Weighted clusters for the spin-1/2 ring-exchange model on the stacked J₁–J₂ square lattice, J = (1, 1, 1), K = 0.3

Spins 1/2 sit on the infinite stacked J₁–J₂ square lattice (identical layers directly above each other). Its 3D cell has one site (A), and A(1,0,0) is A shifted by (1,0,0) cells. Each cell's five bonds form three symmetry classes:
class 1, J₁ = 1: A–A(1,0,0), A–A(0,1,0) (in a layer, making sheets)
class 2, J₂ = 1: A–A(1,1,0), A–A(1,−1,0) (in a layer, making sheets)
class 3, J₃ = 1: A–A(0,0,1) (between layers, making chains)
H = Σ J Sᵢ·Sⱼ + K Σ R counts each bond once, with K = 0.3 and ħ = 1. Each cell has a term R on the rings A–A(0,0,1)–A(1,−1,1)–A(1,−1,0) and A–A(0,0,1)–A(1,1,1)–A(1,1,0). It is the cyclic permutation of the four spins plus its inverse. Bound the ground-state energy per site, e.

Bounds are rounded outwards (lower ones down, upper ones up). Gaps and percentages come from the printed numbers.

Let c₁, c₂, c₃ be the means of ⟨S·S⟩ over each class and r that of ⟨R⟩ over the rings. Then e = 2c₁ + 2c₂ + c₃ + 0.6 r. One bond has S·S = −3/4, 1/4 at total spin 0, 1, with levels −0.75, 0.25. R lies between −2 and 2. Term by term, e ≥ −5 × 0.75 − 2 × 0.6 = −4.9500.

Any state bounds e from above. These repeat a unit along the given cell vectors, perhaps with commuting or disjoint gates on top, so that interval arithmetic can evaluate them on the infinite lattice.
optimized unit | repeated by | e ≤
two unentangled spins | (1,0,0) (0,1,1) (0,1,−1) | −0.75 + 10⁻⁶
one 16-site cluster | (2,2,0) (2,−2,0) (0,0,2) | −0.8417
one 16-site cluster joined by four 4-site gates | (2,2,0) (2,−2,0) (0,0,2) | −0.8841

For Anderson's cluster bound, spread one cell's total couplings, 2 for c₁, 2 for c₂, 1 for c₃ and 0.6 for r, over the matching terms in a cluster, to make an operator W. Averaged over its symmetry copies, ⟨W⟩ = e in the ground state, so e ≥ λ for its lowest eigenvalue λ. The weights can be tuned, and other terms added with weights that cancel over equivalent places, since neither changes that average. These are six of 37 clusters tried with tuned weights, each the best trade-off of bound and simplicity in its size range, except IV, picked as a weaker contrast:
I, a square with two of its 28 neighbours: A, A(0,0,1), A(1,1,1), A(1,1,0), A(0,1,0), A(0,1,1)
II, a square with five of its 24 neighbours: A, A(1,0,0), A(1,0,1), A(0,0,1), A(−1,0,0), A(0,1,0), A(0,−1,0), A(0,1,1), A(0,−1,1)
III, a square with seven of its 28 neighbours: A, A(0,0,1), A(1,1,1), A(1,1,0), A(0,1,0), A(0,1,1), A(1,0,0), A(−1,1,0), A(0,2,0), A(−1,1,1), A(0,2,1)
IV, a class-3 bond with ten of its 18 neighbours: A, A(0,0,1), A(0,0,−1), A(0,0,2), A(1,0,0), A(−1,0,0), A(0,1,0), A(0,−1,0), A(1,0,1), A(−1,0,1), A(0,1,1), A(0,−1,1)
V, A with four of its ten neighbours and eight further sites: A, A(1,0,0), A(−1,0,0), A(0,1,0), A(0,−1,0), A(1,0,1), A(1,0,−1), A(−1,0,1), A(−1,0,−1), A(0,1,1), A(0,1,−1), A(0,−1,1), A(0,−1,−1)
VI, A with six of its ten neighbours and eight further sites: A, A(0,0,1), A(0,0,−1), A(1,0,0), A(−1,0,0), A(0,1,0), A(0,−1,0), A(1,0,1), A(1,0,−1), A(−1,0,1), A(−1,0,−1), A(0,1,1), A(0,1,−1), A(0,−1,1), A(0,−1,−1)

The table has certified lower bounds on e, with the number of free weights in brackets. The gap is from a row's best bound to the best trial state's energy, relative to 1.0341, that state's depth below the infinite-temperature energy 0.15.
cluster | sites | bonds by class | equal weights | tuned weights | added pair terms | added four-site terms | gap | seconds
I | 6 | 4+2+3 | −2.2834 | −2.2361 (1) | none free | none free | 131% | <0.1
II | 9 | 7+6+4 | −1.9314 | −1.8424 (8) | −1.8028 (17) | −1.7351 (160) | 82% | 0.9
III | 11 | 10+9+5 | −1.7865 | −1.7040 (14) | −1.6862 (24) | not run | 78% | 0.4
IV | 12 | 8+8+7 | −1.8230 | −1.7334 (2) | −1.7332 (3) | −1.7270 (10) | 82% | 0.6
V | 13 | 4+12+8 | −1.8106 | −1.4968 (1) | −1.4955 (2) | −1.4842 (14) | 58% | 1
VI | 15 | 12+12+10 | −1.5629 | −1.4885 (3) | −1.4841 (6) | not run | 58% | 6
On VI, tuned weights close 11% of the gap from −1.5629 and added pair terms 0.65%. The 11 sites of III beat the 12 of IV by 0.0408.

Number the sites of V from 1 to 13. Each row's terms share its weight evenly.
for | terms | equal weight | mean in a ground state of that W | tuned weight
c₁ | 1–2, 1–3, 1–4, 1–5 | 2 | −0.323 | 2
c₂ | 2–4, 2–5, 3–4, 3–5 | 2/3 | 0.111 | 1.65
c₂ | 6–10, 6–12, 7–11, 7–13, 8–10, 8–12, 9–11, 9–13 | 4/3 | −0.428 | 0.35
c₃ | 2–6, 2–7, 3–8, 3–9, 4–10, 4–11, 5–12, 5–13 | 1 | −0.135 | 1
r | 3–8–10–4, 3–8–12–5, 4–10–6–2, 5–12–6–2, 9–3–4–11, 9–3–5–13, 11–4–2–7, 13–5–2–7 | 0.6 | −0.889 | 0.6
Equal weights let c₂ be −0.428 on 6–10 but 0.111 on the equivalent 2–4. Tuning gives these two terms the weights 0.044 and 0.41, and both means become −0.154 in a mixture of the tuned W's lowest states. For total Sᶻ = 1/2, 3/2, 5/2, 7/2, 9/2, W's lowest levels are −1.4970, −1.4965, −1.4426, −1.3336, −1.1536, and no other sector goes below the least of them. With these rounded weights, interval Cholesky factorization proves W ≥ −1.4970, so e ≥ −1.4970. The table's −1.4968 comes from a separate certificate, with the weights tuned to seven decimals.

That optimum still tells apart operators that the lattice makes equivalent. Added terms equalize the set below.
added terms | mean beforehand | weight
S·S on 2–3, 4–5 | 0.119 | −0.057
S·S on 6–8, 7–9, 10–12, 11–13 | 0.146 | 0.057
The five earlier weights are now 2, 1.638, 0.362, 1, 0.6. With this rounding, W ≥ −1.4955, so e ≥ −1.4955, a gain of 0.0015.

The best lower bound is the table's entry for VI with added pair terms, whose certificate isn't printed. So −1.4841 ≤ e ≤ −0.8841, which is 0.1341 to 0.7341 below the unentangled state's −0.75. Diagonalizing 16 sites with periods (2,−1,−1) (1,2,1) (0,2,−2) gives an uncertified −0.8928.
uncertified mean | optimum of cluster VI | best trial state | difference × coefficient in e
c₁ | −0.2132 | −0.0200 | 0.3864
c₂ | −0.1792 | −0.2637 | −0.1690
c₃ | −0.1250 | −0.2732 | −0.1482
r | −0.9570 | −0.0726 | 0.5306
The last column adds up to 0.5998, which differs from cluster VI's gap of 0.6000 owing to rounding.

Retuning cluster V, without added terms, at other values of K gives these bounds, beside its uncertified means:
K | e ≥ | c₁ | c₂ | c₃ | r
−0.3 | −1.5732 | −0.09 | −0.32 | −0.26 | 0.83
−0.1 | −1.3045 | −0.12 | −0.33 | −0.30 | 0.51
0.1 | −1.2187 | −0.17 | −0.30 | −0.26 | −0.10
0.5 | −1.9285 | −0.19 | −0.12 | −0.16 | −1.16
0.7 | −2.4061 | −0.17 | −0.11 | −0.16 | −1.21
1.1 | −3.3944 | −0.13 | −0.11 | −0.16 | −1.25
Used as a trial state at another K, the original ground state has energy e + (2r)(K − 0.3), which can't be below that row's bound. Since e ≤ −0.8841, K = 1.1 gives r ≥ (−3.3944 + 0.8841)/1.6 ≥ −1.569 and K = −0.1 gives r ≤ (−1.3045 + 0.8841)/(−0.8) ≤ 0.526.